Order of two Bloch levels at k = (0, 1/2, 1/2) in a body-centred orthorhombic lattice with space group Imma

A particle in the infinite continuum has H = −∇² + V, with

V = 1.5 C₁ − 1.5 C₂
C₁ = sin y sin z
C₂ = cos x cos 2y cos z

The coordinates are the phases bᵢ·r of the conventional cell's reciprocal basis, so ∇² = ∂x² + 0.75∂y² + 1.25∂z², with energies in units of ħ²b₁²/2m. Reciprocal vectors G = (h, j, l) have integer entries with h + j + l even, and |G|² = h² + 0.75j² + 1.25l².

At Bloch vector k = (0, 1/2, 1/2), sector A is even under (x, y, z) → (−x, y, z), and odd under (−x, −y, −z). Sector B is even under (−x, −y, −z) and (−x, y, z). Bound their lowest levels, E_A and E_B, and Δ = E_B − E_A.

Bounds are rounded outwards (lower ones down, upper ones up). Percentages and bounds on Δ come from the printed numbers.

Term by term V ≥ −(1.5×1 + 1.5×1) = −3, and subdividing the cell proves V ≥ v = −2.13.

Sector A has symmetrized waves of kinetic energy 0.5, 1.5, 2, …, of which 14 are needed.

function | kinetic energy t | mean square
f₁ = sin(y/2 + z/2) | 0.5 | 1/2
f₂ = cos x sin(y/2 − z/2) | 1.5 | 1/4
f₃ = sin(3y/2 − z/2) | 2 | 1/2
f₄ = cos x sin(3y/2 + z/2) | 3 | 1/4
f₅ = sin(y/2 − 3z/2) | 3 | 1/2
f₆ = cos x sin(y/2 + 3z/2) | 4 | 1/4
f₇ = sin(3y/2 + 3z/2) | 4.5 | 1/2
f₈ = sin(5y/2 + z/2) | 5 | 1/2
f₉ = cos x sin(3y/2 − 3z/2) | 5.5 | 1/4
f₁₀ = cos x sin(5y/2 − z/2) | 6 | 1/4
f₁₁ = sin(5y/2 − 3z/2) | 7.5 | 1/2
f₁₂ = cos x sin(5y/2 + 3z/2) | 8.5 | 1/4
f₁₃ = cos x sin(7y/2 + z/2) | 10.5 | 1/4
f₁₄ = cos x sin(7y/2 − 3z/2) | 13 | 1/4

C₁f₁ = (1/4) f₁ + (1/4) f₃ − (1/4) f₅ − (1/4) f₇
C₂f₁ = −(1/4) f₄ − (1/4) f₉ + (1/4) f₁₀ + (1/4) f₁₂
Vf₁ = 0.375 f₁ + 0.375 f₃ + 0.375 f₄ − 0.375 f₅ − 0.375 f₇ + 0.375 f₉ − 0.375 f₁₀ − 0.375 f₁₂
C₁f₃ = (1/4) f₁ − (1/4) f₅ − (1/4) f₈ + (1/4) f₁₁
C₂f₃ = −(1/4) f₂ − (1/4) f₆ + (1/4) f₁₃ + (1/4) f₁₄
Vf₃ = 0.375 f₁ + 0.375 f₂ − 0.375 f₅ + 0.375 f₆ − 0.375 f₈ + 0.375 f₁₁ − 0.375 f₁₃ − 0.375 f₁₄

So f₁ has energy θ = 0.5 + 0.375 = 0.875, and squared couplings (after normalization) w₃ = 0.375² = 0.140625, w₄ = 0.375²/2 = 0.0703125, w₅ = 0.375² = 0.140625, w₇ = 0.375² = 0.140625, w₉ = 0.375²/2 = 0.0703125, w₁₀ = 0.375²/2 = 0.0703125 and w₁₂ = 0.375²/2 = 0.0703125. Orthogonal to f₁ and f₃, H ≥ t + v ≥ 1.5 − 2.13 = −0.63. So E = −0.66 is a lower bound if the Schur complement of H − E on f₁ and f₃ is nonnegative. Each other function lowers that by at most the product of its couplings over t + v − E, which leaves 1/2 × [[a, b], [b, c]], with
a = 1.535 − 0.2109375/1.53 − 0.140625/3.03 − 0.0703125/4.03 − 0.0703125/4.53 − 0.0703125/7.03 ≥ 1.307
c = 2.66 − 0.0703125/0.03 − 0.140625/1.53 − 0.0703125/2.53 − 0.140625/3.53 − 0.140625/6.03 − 0.0703125/9.03 − 0.0703125/11.53 ≥ 0.119
|b| = |0.375 − 0.140625/1.53| ≤ 0.284
As a > 0 and ac ≥ b², E_A ≥ −0.66. From above, f₁ + u f₃ has energy (0.875 + 0.75 u + 2 u²)/(1 + u²), and u = −0.3 gives E_A ≤ 0.77.

Sector B starts at t = 0.5, 1.5, 2, …, of which 14 are needed.

function | t | mean square
g₁ = cos(y/2 + z/2) | 0.5 | 1/2
g₂ = cos x cos(y/2 − z/2) | 1.5 | 1/4
g₃ = cos(3y/2 − z/2) | 2 | 1/2
g₄ = cos x cos(3y/2 + z/2) | 3 | 1/4
g₅ = cos(y/2 − 3z/2) | 3 | 1/2
g₆ = cos x cos(y/2 + 3z/2) | 4 | 1/4
g₇ = cos(3y/2 + 3z/2) | 4.5 | 1/2
g₈ = cos(5y/2 + z/2) | 5 | 1/2
g₉ = cos x cos(3y/2 − 3z/2) | 5.5 | 1/4
g₁₀ = cos x cos(5y/2 − z/2) | 6 | 1/4
g₁₁ = cos(5y/2 − 3z/2) | 7.5 | 1/2
g₁₂ = cos x cos(5y/2 + 3z/2) | 8.5 | 1/4
g₁₃ = cos x cos(7y/2 + z/2) | 10.5 | 1/4
g₁₄ = cos x cos(7y/2 − 3z/2) | 13 | 1/4

C₁g₁ = −(1/4) g₁ + (1/4) g₃ + (1/4) g₅ − (1/4) g₇
C₂g₁ = (1/4) g₄ + (1/4) g₉ + (1/4) g₁₀ + (1/4) g₁₂
Vg₁ = −0.375 g₁ + 0.375 g₃ − 0.375 g₄ + 0.375 g₅ − 0.375 g₇ − 0.375 g₉ − 0.375 g₁₀ − 0.375 g₁₂
C₁g₃ = (1/4) g₁ − (1/4) g₅ − (1/4) g₈ + (1/4) g₁₁
C₂g₃ = (1/4) g₂ + (1/4) g₆ + (1/4) g₁₃ + (1/4) g₁₄
Vg₃ = 0.375 g₁ − 0.375 g₂ − 0.375 g₅ − 0.375 g₆ − 0.375 g₈ + 0.375 g₁₁ − 0.375 g₁₃ − 0.375 g₁₄

Here θ = 0.5 − 0.375 = 0.125, and w₃ = 0.375² = 0.140625, w₄ = 0.375²/2 = 0.0703125, w₅ = 0.375² = 0.140625, w₇ = 0.375² = 0.140625, w₉ = 0.375²/2 = 0.0703125, w₁₀ = 0.375²/2 = 0.0703125 and w₁₂ = 0.375²/2 = 0.0703125. Keeping g₁ and g₃, with E = −0.664 below 1.5 − 2.13:
a = 0.789 − 0.2109375/1.534 − 0.140625/3.034 − 0.0703125/4.034 − 0.0703125/4.534 − 0.0703125/7.034 ≥ 0.5622
c = 2.664 − 0.0703125/0.034 − 0.140625/1.534 − 0.0703125/2.534 − 0.140625/3.534 − 0.140625/6.034 − 0.0703125/9.034 − 0.0703125/11.534 ≥ 0.3995
|b| = |0.375 + 0.140625/1.534| ≤ 0.4667
As a > 0 and ac ≥ b², E_B ≥ −0.664. From above, g₁ + u g₃ has energy (0.125 + 0.75 u + 2 u²)/(1 + u²), and u = −0.19 gives E_B ≤ 0.053.

So far −1.434 ≤ Δ ≤ 0.713, which leaves the order open. Now let P project on a sector's n functions of least kinetic energy, listed above or not. Ritz's upper bound ignores the rest. Schur's lower bound keeps the couplings to them, but lowers V to −2.13 among them. Aronszajn's lowers W = V + 2.13 ≥ 0 to WP(PWP)⁻¹PW, and also bounds the second level, which Temple's inequality needs.

sector | n | Ritz (upper) | Schur | Aronszajn | Temple | (upper − best lower)/splitting | time
A | 1 | 0.88 | −0.64 | −0.64 | no bound | 215% | 5 ms
A | 3 | 0.75 | 0.29 | 0.38 | no bound | 52% | 5 ms
A | 8 | 0.657 | 0.582 | 0.587 | −0.986 | 9.9% | 7 ms
A | 19 | 0.6160 | 0.6132 | 0.6133 | 0.5042 | 0.38% | 7 ms
A | 44 | 0.61390 | 0.61372 | 0.61372 | 0.60251 | 0.025% | 11 ms
A | 97 | 0.61374756 | 0.61374684 | 0.61374685 | 0.61365629 | 0.00010% | 26 ms
B | 1 | 0.13 | −0.64 | −0.64 | no bound | 109% | 5 ms
B | 3 | 0.06 | −0.28 | −0.23 | −0.82 | 41% | 5 ms
B | 8 | −0.058 | −0.109 | −0.106 | −0.217 | 6.8% | 5 ms
B | 19 | −0.0916 | −0.0937 | −0.0936 | −0.1049 | 0.28% | 7 ms
B | 44 | −0.09320 | −0.09332 | −0.09332 | −0.09443 | 0.017% | 11 ms
B | 97 | −0.09330603 | −0.09330635 | −0.09330635 | −0.09331236 | 4.5×10⁻⁵% | 25 ms

Hence −0.70705391 ≤ Δ ≤ −0.70705288, and B is lower. Among all the levels at this k (uncertified), E_A is band 2 and E_B is band 1.

First-order perturbation theory gives Δ = −0.75. Second order gives 0.875 − 0.140625/1.5 − 0.2109375/2.5 − 0.140625/4 − 0.0703125/5 − 0.0703125/5.5 − 0.0703125/8 ≈ 0.626 for A, which is provably too high, by about 1.7% of |Δ|. For B it gives 0.125 − 0.140625/1.5 − 0.2109375/2.5 − 0.140625/4 − 0.0703125/5 − 0.0703125/5.5 − 0.0703125/8 ≈ −0.124, which is provably too low, by about 4.3% of |Δ|.

Against E_B ≈ −0.0933, at n = 8 the Ritz value, −0.0585, is 0.0348 too high and the Schur bound, −0.1085, is 0.0152 too low. The omitted part of the state has mean kinetic energy 6.4 and mean potential −0.4 (uncertified), where the bound assumes −2.13. Giving every omitted function the least of their kinetic energies, 5, makes the Schur bound −0.1341, which multiplies its error by 2.7. Using the floor −3 instead makes the Schur bound −0.1225, which multiplies its error by 1.9.